Three lower bounds compared for a well between two plateaus

(a) A particle on the line has H = −d²/dx² + V with V = 4 tanh⁴x + tanh³x (ħ²/2m = 1). E₀ is its lowest energy. Bound E₀ by a solvable potential, by a factorization and by Temple's inequality.
(b) As in (a), with V = 8 tanh⁴x + tanh³x.

Bounds are rounded outwards (lower ones down, upper ones up), and energy variances are rounded up. Gaps, percentages and ratios of misses come from the rounded numbers as printed.

(a) Put t = tanh x ∈ (−1, 1), so that t′ = 1 − t² and V = 4t⁴ + t³, which tends to 3 on the left and 5 on the right.

The Rosen–Morse potential V₀ = 2t² + t/4 has levels eₙ = 2 − (1 − n)² − (1/64)/(1 − n)² while 1 − n > √2/4, and a continuum from 7/4. Since
  V − V₀ + 5/16 = 4t⁴ + t³ − 2t² − t/4 + 5/16 = 4(t² + t/8 − 1/4)² + (1/16)(t + 1)(1 − t) ≥ 0
min–max gives E₀ ≥ 63/64 − 5/16 = 43/64.

For real W(x), integrating ‖ψ′ + Wψ‖² by parts gives H = A†A + U, with A = d/dx + W and U = V + W′ − W². As A†A ≥ 0, E₀ ≥ inf U, and a number lies under U if the difference can be written with no negative term. With W = kt³ + bt + a, U = −k²t⁶ + (−2bk − 3k + 4)t⁴ + (1 − 2ak)t³ + (−b² − b + 3k)t² − 2abt + b − a², and inf U is largest near a = 0.107, b = 0.996 and k = 0.549. For W = 9t³/16 + t + 1/8,
  W′ = −27t⁴/16 + 11t²/16 + 1 and W² = 81t⁶/256 + 9t⁴/8 + 9t³/64 + t² + t/4 + 1/64
  U = −81t⁶/256 + 19t⁴/16 + 55t³/64 − 5t²/16 − t/4 + 63/64
  U − 9/10 = (t − 1/3)²[(t + 1)[(t + 3/4)²(297/512 − 81t/256) + (1165t/4096 + 7405/24576)] + 7/768] + (157/11520 − 13t/3456) ≥ 0
so E₀ ≥ 9/10 = 0.9.

Let E₁ be the bottom of the rest of the spectrum. The Rosen–Morse potential V₀ = 40t²/9 + 5t/9 has levels eₙ = 40/9 − (5/3 − n)² − (25/324)/(5/3 − n)² while 5/3 − n > √10/6, and a continuum from 35/9. Since
  V − V₀ + 11/8 = 4t⁴ + t³ − 40t²/9 − 5t/9 + 11/8 = 4(t² + t/8 − 7/12)² + (23/144)(t + 2/23)² + 7/552 ≥ 0
min–max gives E₁ ≥ 551/144 − 11/8 = 353/144 > 12/5. If E₁ ≥ ρ, then (H − E₀)(H − ρ) ≥ 0, so a state of mean energy η < ρ and variance σ² gives Temple's bounds η − σ²/(ρ − η) ≤ E₀ ≤ η.

For ψ = φ = e^(−x/8) (sech x)^(5/4), (H − 79/64)ψ = (4t⁴ + t³ − 45t²/16 − 5t/16)φ. Averaging over the normalized φ², (n + 5/2)⟨tⁿ⁺¹⟩ = n⟨tⁿ⁻¹⟩ − (1/4)⟨tⁿ⟩, so ⟨t⟩ = −1/10, ⟨t²⟩ = 41/140, ⟨t³⟩ = −17/280, ⟨t⁴⟩ = 13/80, ⟨t⁵⟩ = −127/2912, ⟨t⁶⟩ = 3197/29120, ⟨t⁷⟩ = −283/8320 and ⟨t⁸⟩ = 1361/16640. Then
  (ψ, (H − 79/64)ψ) = ⟨4t⁴ + t³ − 45t²/16 − 5t/16⟩ = 13/20 − 17/280 − 369/448 + 1/32 = −13/64
  ‖(H − 79/64)ψ‖² = ⟨16t⁸ + 8t⁷ − 43t⁶/2 − 65t⁵/8 + 1865t⁴/256 + 225t³/128 + 25t²/256⟩ = 1361/1040 − 283/1040 − 137471/58240 + 635/1792 + 4849/4096 − 765/7168 + 205/7168 = 2789/20480
so η = 79/64 − 13/64 = 33/32 and σ² = 2789/20480 − (13/64)² = 243/2560. Thus E₀ ≥ 33/32 − (243/2560)/(12/5 − 33/32) = 2247/2336 > 0.961.

So 0.961 ≤ E₀ ≤ 1.032, a gap of 7.0% of the zero-point energy (1.02). Numerically (uncertified) E₀ ≈ 1.0135. On the same scale the lower bounds 0.671, 0.900 and 0.961 miss it by 34%, 11% and 5.1%, and the upper by 1.8%. Here Temple's inequality comes 0.1135/0.0525 ≈ 2.2 times closer than the factorization.

(b) Put t = tanh x ∈ (−1, 1), so that t′ = 1 − t² and V = 8t⁴ + t³, which tends to 7 on the left and 9 on the right.

The Rosen–Morse potential V₀ = 40t²/9 + 5t/18 has levels eₙ = 40/9 − (5/3 − n)² − (25/1296)/(5/3 − n)² while 5/3 − n > √5/6, and a continuum from 25/6. Since
  V − V₀ + 2/3 = 8t⁴ + t³ − 40t²/9 − 5t/18 + 2/3 = (t − 1/2)²[8(t + 9/16)² + 7/288] + (1/36)(t + 1) ≥ 0
min–max gives E₀ ≥ 239/144 − 2/3 = 143/144.

With W = kt³ + bt + a, U = −k²t⁶ + (−2bk − 3k + 8)t⁴ + (1 − 2ak)t³ + (−b² − b + 3k)t² − 2abt + b − a², and inf U is largest near a = 0.0562, b = 1.44 and k = 0.985. For W = 24t³/25 + 36t/25 + 3/50,
  W′ = −72t⁴/25 + 36t²/25 + 36/25 and W² = 576t⁶/625 + 1728t⁴/625 + 72t³/625 + 1296t²/625 + 108t/625 + 9/2500
  U = −576t⁶/625 + 1472t⁴/625 + 553t³/625 − 396t²/625 − 108t/625 + 3591/2500
  U − 2047/1500 = (t − 1/3)²[(t + 7/12)²[(t + 1)(864/625 − 576t/625) + 9717/25000] + (1323/25000)(t + 227/252)²] + 437t²/11250 ≥ 0
so E₀ ≥ 2047/1500 > 1.364.

The Rosen–Morse potential V₀ = 35t²/4 + 5t/8 has levels eₙ = 35/4 − (5/2 − n)² − (25/256)/(5/2 − n)² while 5/2 − n > √5/4, and a continuum from 65/8. Since
  V − V₀ + 5/2 = 8t⁴ + t³ − 35t²/4 − 5t/8 + 5/2 = 8(t² + t/16 − 11/20)² + (3/160)(t − 2)² + 1/200 ≥ 0
min–max gives E₁ ≥ 3719/576 − 5/2 = 2279/576 > 19/5.

For ψ = φ = sech²x, (H − 2)ψ = (8t⁴ + t³ − 6t²)φ. Averaging over the normalized φ², (n + 4)⟨tⁿ⁺¹⟩ = n⟨tⁿ⁻¹⟩, so ⟨t²⟩ = 1/5, ⟨t³⟩ = 0, ⟨t⁴⟩ = 3/35, ⟨t⁵⟩ = 0, ⟨t⁶⟩ = 1/21, ⟨t⁷⟩ = 0 and ⟨t⁸⟩ = 1/33. Then
  (ψ, (H − 2)ψ) = ⟨8t⁴ + t³ − 6t²⟩ = 24/35 − 6/5 = −18/35
  ‖(H − 2)ψ‖² = ⟨64t⁸ + 16t⁷ − 95t⁶ − 12t⁵ + 36t⁴⟩ = 64/33 − 95/21 + 108/35 = 193/385
so η = 2 − 18/35 = 52/35 and σ² = 193/385 − (18/35)² < 0.237. Thus E₀ ≥ 52/35 − 0.237/(19/5 − 52/35) = 52289/37800 > 1.383.

So 1.383 ≤ E₀ ≤ 1.486, a gap of 7.1% of the zero-point energy (1.46). Numerically (uncertified) E₀ ≈ 1.4588. On the same scale the lower bounds 0.993, 1.364 and 1.383 miss it by 32%, 6.5% and 5.2%, and the upper by 1.9%. Here Temple's inequality comes 0.0948/0.0758 ≈ 1.3 times closer than the factorization.